Ground-state bootstrap of a Kerr oscillator with one-, two- and four-photon driving

A bosonic mode a has, with no cut-off on the number of quanta,
  H = a†²a² − a†a − 3(a† + a) − (a†² + a²) + 0.1(a†⁴ + a⁴).
Bound its lowest eigenvalue E₀ on both sides.

Bounds, including derived ones, are rounded outwards (lower ones down, upper ones up). Widths and growth factors come from the printed numbers, and keep two significant digits.

Means are taken in a ground state, averaged over complex conjugation, so they are real. The equation of motion is
  [a, H] = 0.4a†³ + 2a†a² − 2a† − a − 3
For y(m, n) = ⟨a†ᵐaⁿ⟩, stationarity is the recursion
  −0.4n y(m + 3, n − 1) + 2(m − n) y(m + 1, n + 1) + 0.4m y(m − 1, n + 3) − 0.6n(n − 1) y(m + 2, n − 2) + 2n y(m + 1, n − 1) + (m − n)(m + n − 2) y(m, n) − 2m y(m − 1, n + 1) + 0.6m(m − 1) y(m − 2, n + 2) + 3n y(m, n − 1) − 3m y(m − 1, n) − 0.4n(n − 2)(n − 1) y(m + 1, n − 3) + n(n − 1) y(m, n − 2) − m(m − 1) y(m − 2, n) + 0.4m(m − 2)(m − 1) y(m − 3, n + 1) − 0.1n(n − 3)(n − 2)(n − 1) y(m, n − 4) + 0.1m(m − 3)(m − 2)(m − 1) y(m − 4, n) = 0
Some of its first cases, as ⟨[O, H]⟩ = 0, are
  O = a: 0.4⟨a³⟩ + 2⟨a†a²⟩ − 3⟨a⟩ − 3 = 0
  O = a²: 4.8⟨a†a³⟩ + 1.2⟨a²⟩ − 4⟨a†a⟩ − 6⟨a⟩ − 2 = 0
  O = a†a²: −0.4⟨a⁵⟩ + 0.8⟨a†a⁴⟩ + 2⟨a†²a³⟩ + 3.2⟨a³⟩ − 3⟨a†a²⟩ + 3⟨a²⟩ − 6⟨a†a⟩ − 2⟨a⟩ = 0
  O = a³: 6⟨a†a⁴⟩ + 1.2⟨a†²a³⟩ + 3⟨a³⟩ − 2.4⟨a†a²⟩ − 9⟨a²⟩ − 3.6⟨a⟩ = 0
No operator lowers the ground energy, so ⟨O†[H, O]⟩ ≥ 0:
  O = a: −0.4⟨a⁴⟩ − 2⟨a†²a²⟩ + 2⟨a²⟩ + ⟨a†a⟩ + 3⟨a⟩ ≥ 0
  O = a†: 0.4⟨a⁴⟩ + 2⟨a†²a²⟩ − 2⟨a²⟩ + 3⟨a†a⟩ − 3⟨a⟩ − 1 ≥ 0
  O = a†a: −1.6⟨a⁴⟩ + 4⟨a²⟩ + 3⟨a⟩ ≥ 0
  O = a²: −0.8⟨a†a⁵⟩ − 4⟨a†³a³⟩ − 1.2⟨a⁴⟩ + 4⟨a†a³⟩ + 6⟨a†a²⟩ + 2⟨a²⟩ ≥ 0
  O = a†²: 0.8⟨a†a⁵⟩ + 4⟨a†³a³⟩ + 2.8⟨a⁴⟩ − 4⟨a†a³⟩ + 24⟨a†²a²⟩ − 6⟨a†a²⟩ − 10⟨a²⟩ + 24⟨a†a⟩ − 12⟨a⟩ ≥ 0

For a short certificate, H equals −10.6 + v†Gv, where the positive pivots of G's Gaussian elimination show that it is a sum of squares:
  v = (a², a†a, a†², a, a†, 1), G = [0.55136, −0.03155, 0.1, −0.6247, 0.03908, −0.3117; −0.03155, 0.4267, 0.03155, 0.88435, −0.2439, −2.051; 0.1, 0.03155, 0.02194, −0.03908, −0.01575, −0.2362; −0.6247, 0.88435, −0.03908, 2.43754, −0.5152, −3.849; 0.03908, −0.2439, −0.01575, −0.5152, 0.15, 1.1244; −0.3117, −2.051, −0.2362, −3.849, 1.1244, 10.40612], pivots ≈ 0.55, 0.42, 5.3×10⁻⁴, 0.035, 0.0012, 0.0065
So E₀ ≥ −10.6.

By themselves, squares O†O with O above degree 2 add nothing, since their leading terms can't cancel. They count in the rows that impose both ⟨O†O⟩ ≥ 0 and ⟨O†[H, O]⟩ ≥ 0. The table has the least and greatest ⟨H⟩ that the constraints allow, for all O up to a degree, from exactly checked semidefinite duals. The width between them is relative to 0.755, the best upper bound's gain over the best coherent state, whose energy is about −9.703.

constraints | free moments | lower | upper | width | seconds
squares only | 8 | −10.589 | none | — | 0.01
both, degree 2 | 9 | −10.589 | −6.384 | 5.6 | 0.04
both, degree 3 | 12 | −10.45775 | −10.4518 | 0.0079 | 0.07
both, degree 4 | 15 | −10.457579298 | −10.45757850 | 1.1×10⁻⁶ | 0.1

A trial state with 70 oscillator states gives E₀ ≤ −10.457579228. With constraints left out at degree 3, each bound's distance from the opposite end of the best interval, [−10.457579298, −10.457579228], grows by the factor in brackets:

restriction | lower | upper
O above degree 2 only annihilates | −10.484 (×150) | −10.257 (×35)
O above degree 2 has at most one creation operator | −10.482 (×140) | −10.285 (×30)
⟨O†[H, O]⟩ ≥ 0 only to degree 2, stationarity kept | −10.45775 (×1.0) | −10.326 (×23)
⟨O†O⟩ only to degree 2 | −10.587 (×760) | −8.152 (×400)

With ⟨H⟩ at most the trial state's energy, the constraints bound other means, beside uncertified values.

mean of | certified at degree 3 | an optimum with squares only
a†a | [2.43617, 2.43665] | 2.51
a†²a² | [4.89835, 4.89907] | 5.01
a† + a | [3.05492, 3.05513] | 3.06
a†² + a² | [4.0164, 4.0178] | 3.96

The best coherent state, rounded to a = 1.5, gives E₀ ≤ −9.675. On the Fock states |1⟩, |2⟩, |3⟩, |4⟩, |5⟩,
  H = [−1, −3√2, −√6, 0, 0.2√30; −3√2, 0, −3√3, −2√3, 0; −√6, −3√3, 3, −6, −2√5; 0, −2√3, −6, 8, −3√5; 0.2√30, 0, −2√5, −3√5, 15],
and the vector (0.69, 1, 0.93, 0.62, 0.3) gives E₀ ≤ −9.89. The ratio ⟨a†²a²⟩/⟨a†a⟩² is in [0.8250, 0.8255], so the number distribution is narrower than Poisson's. The variance of a + a† is in [0.5549, 0.5586], below the vacuum's 1.